A characteristic polynomial for atoms coupled to cavities on an open chain of three sites

The bonds ⟨ij⟩ are 1–2, 2–3. N bosonic excitations hop by −Σ t(bᵢ†bⱼ + bⱼ†bᵢ). On sites 1 and 3 a two-level atom holds at most one, at energy δ, and elsewhere a cavity holds any number, at energy 0. Enclose the lowest eigenvalue E₀ for
  (a) N = 4; t = 3; δ = −1
  (b) N = 4; t = 1; δ = 4
  (c) N = 4; t = 2; δ = −1
  (d) N = 4; t = 3; δ = 1

Bounds are rounded outwards (lower ones down, upper ones up). Percentages come from the rounded numbers as printed.

(a) Use the symmetric wavefunction ψ of the N positions, labelled by the sites' occupations. A hop from a site with n bosons then carries a factor n. No off-diagonal element is positive, so by Perron–Frobenius some ground state is nonnegative and has every symmetry. Up to the site permutation (1 3), the amplitudes (with their weights) are ψ₁ on 130 (8), ψ₂ on 121 (12), ψ₃ on 040 (1). The weight w counts the configurations that share an amplitude, times N!/Π nᵢ!. H is symmetric for the squared norm Σ wψ², and ⟨H⟩ = Σ wψ(Hψ)/Σ wψ². On the amplitudes, H acts as
  (Hψ)₁ = −ψ₁ − 9ψ₂ − 3ψ₃
  (Hψ)₂ = −6ψ₁ − 2ψ₂
  (Hψ)₃ = −24ψ₁
The sums of the principal minors, size by size, are −1 − 2 = −3; −52 − 72 = −124; 144. So q(x) = det(x − H) = x³ + 3x² − 124x − 144.

Expand about a whole number just below the spectrum: q(−13 + u) = u³ − 36u² + 305u − 222. The roots u are real because H is Hermitian, and positive because the signs alternate. With cₖ the coefficient of uᵏ, Σ 1/u = −c₁/c₀ and Σ 1/u² = (c₁² − 2c₀c₂)/c₀², and each sum exceeds the term of the lowest root. Σ 1/u = 305/222 gives E₀ ≥ −12.2722 (Newton's step), and Σ 1/u² = (305² − 2·222·36)/222² gives E₀ ≥ −13 + 222/√77041 ≥ −12.2002. The quotient of the sums is a weighted mean of the roots, so E₀ ≤ −13 + 305·222/77041 ≤ −12.1211. The trial state ψ = (5, 3, 10) has Hψ = (−62, −36, −120) and ⟨H⟩ = (−2480 − 1296 − 1200)/(200 + 108 + 100) = −622/51 ≤ −12.1960.

Hence −12.2002 ≤ E₀ ≤ −12.1960, a gap of 0.041% of the trial energy's depth below the best unsymmetrized configuration (at −2). Numerically (uncertified) E₀ ≈ −12.19788, so the lower bound has 55% of the slack.

(b) Now
  (Hψ)₁ = 4ψ₁ − 3ψ₂ − ψ₃
  (Hψ)₂ = −2ψ₁ + 8ψ₂
  (Hψ)₃ = −8ψ₁
The minors add to 4 + 8 = 12; 26 − 8 = 18; −64. So q(x) = x³ − 12x² + 18x + 64.

Now q(−2 + u) = u³ − 18u² + 78u − 28. Σ 1/u = 39/14 gives E₀ ≥ −1.6411, and Σ 1/u² = (78² − 2·28·18)/28² gives E₀ ≥ −2 + 28/√5076 ≥ −1.6070. Their quotient gives E₀ ≤ −2 + 78·28/5076 ≤ −1.5697. The trial state ψ = (2, 0, 11) has Hψ = (−3, −4, −16) and ⟨H⟩ = (−48 − 176)/(32 + 121) = −224/153 ≤ −1.4640.

Hence −1.6070 ≤ E₀ ≤ −1.5697, a gap of 2.4% of the upper bound's depth below the best unsymmetrized configuration (at 0). Numerically E₀ ≈ −1.6060, so the upper bound has 97% of the slack.

(c) Now
  (Hψ)₁ = −ψ₁ − 6ψ₂ − 2ψ₃
  (Hψ)₂ = −4ψ₁ − 2ψ₂
  (Hψ)₃ = −16ψ₁
The minors add to −1 − 2 = −3; −22 − 32 = −54; 64. So q(x) = x³ + 3x² − 54x − 64.

Now q(−9 + u) = u³ − 24u² + 135u − 64. Σ 1/u = 135/64 gives E₀ ≥ −8.5260, and Σ 1/u² = (135² − 2·64·24)/64² gives E₀ ≥ −9 + 64/√15153 ≥ −8.4801. Their quotient gives E₀ ≤ −9 + 135·64/15153 ≤ −8.4298. The trial state ψ = (5, 3, 9) has Hψ = (−41, −26, −80) and ⟨H⟩ = (−1640 − 936 − 720)/(200 + 108 + 81) = −3296/389 ≤ −8.4730.

Hence −8.4801 ≤ E₀ ≤ −8.4730, a gap of 0.11% of the trial energy's depth below the best unsymmetrized configuration (at −2). Numerically E₀ ≈ −8.47866, so the upper bound has 80% of the slack.

(d) Now
  (Hψ)₁ = ψ₁ − 9ψ₂ − 3ψ₃
  (Hψ)₂ = −6ψ₁ + 2ψ₂
  (Hψ)₃ = −24ψ₁
The minors add to 1 + 2 = 3; −52 − 72 = −124; −144. So q(x) = x³ − 3x² − 124x + 144.

Now q(−11 + u) = u³ − 36u² + 305u − 186. Σ 1/u = 305/186 gives E₀ ≥ −10.3902, and Σ 1/u² = (305² − 2·186·36)/186² gives E₀ ≥ −11 + 186/√79633 ≥ −10.3409. Their quotient gives E₀ ≤ −11 + 305·186/79633 ≤ −10.2876. The trial state ψ = (4, 2, 9) has Hψ = (−41, −20, −96) and ⟨H⟩ = (−1312 − 480 − 864)/(128 + 48 + 81) = −2656/257 ≤ −10.3346.

Hence −10.3409 ≤ E₀ ≤ −10.3346, a gap of 0.061% of the trial energy's depth below the best unsymmetrized configuration (at 0). Numerically E₀ ≈ −10.33964, so the upper bound has 80% of the slack.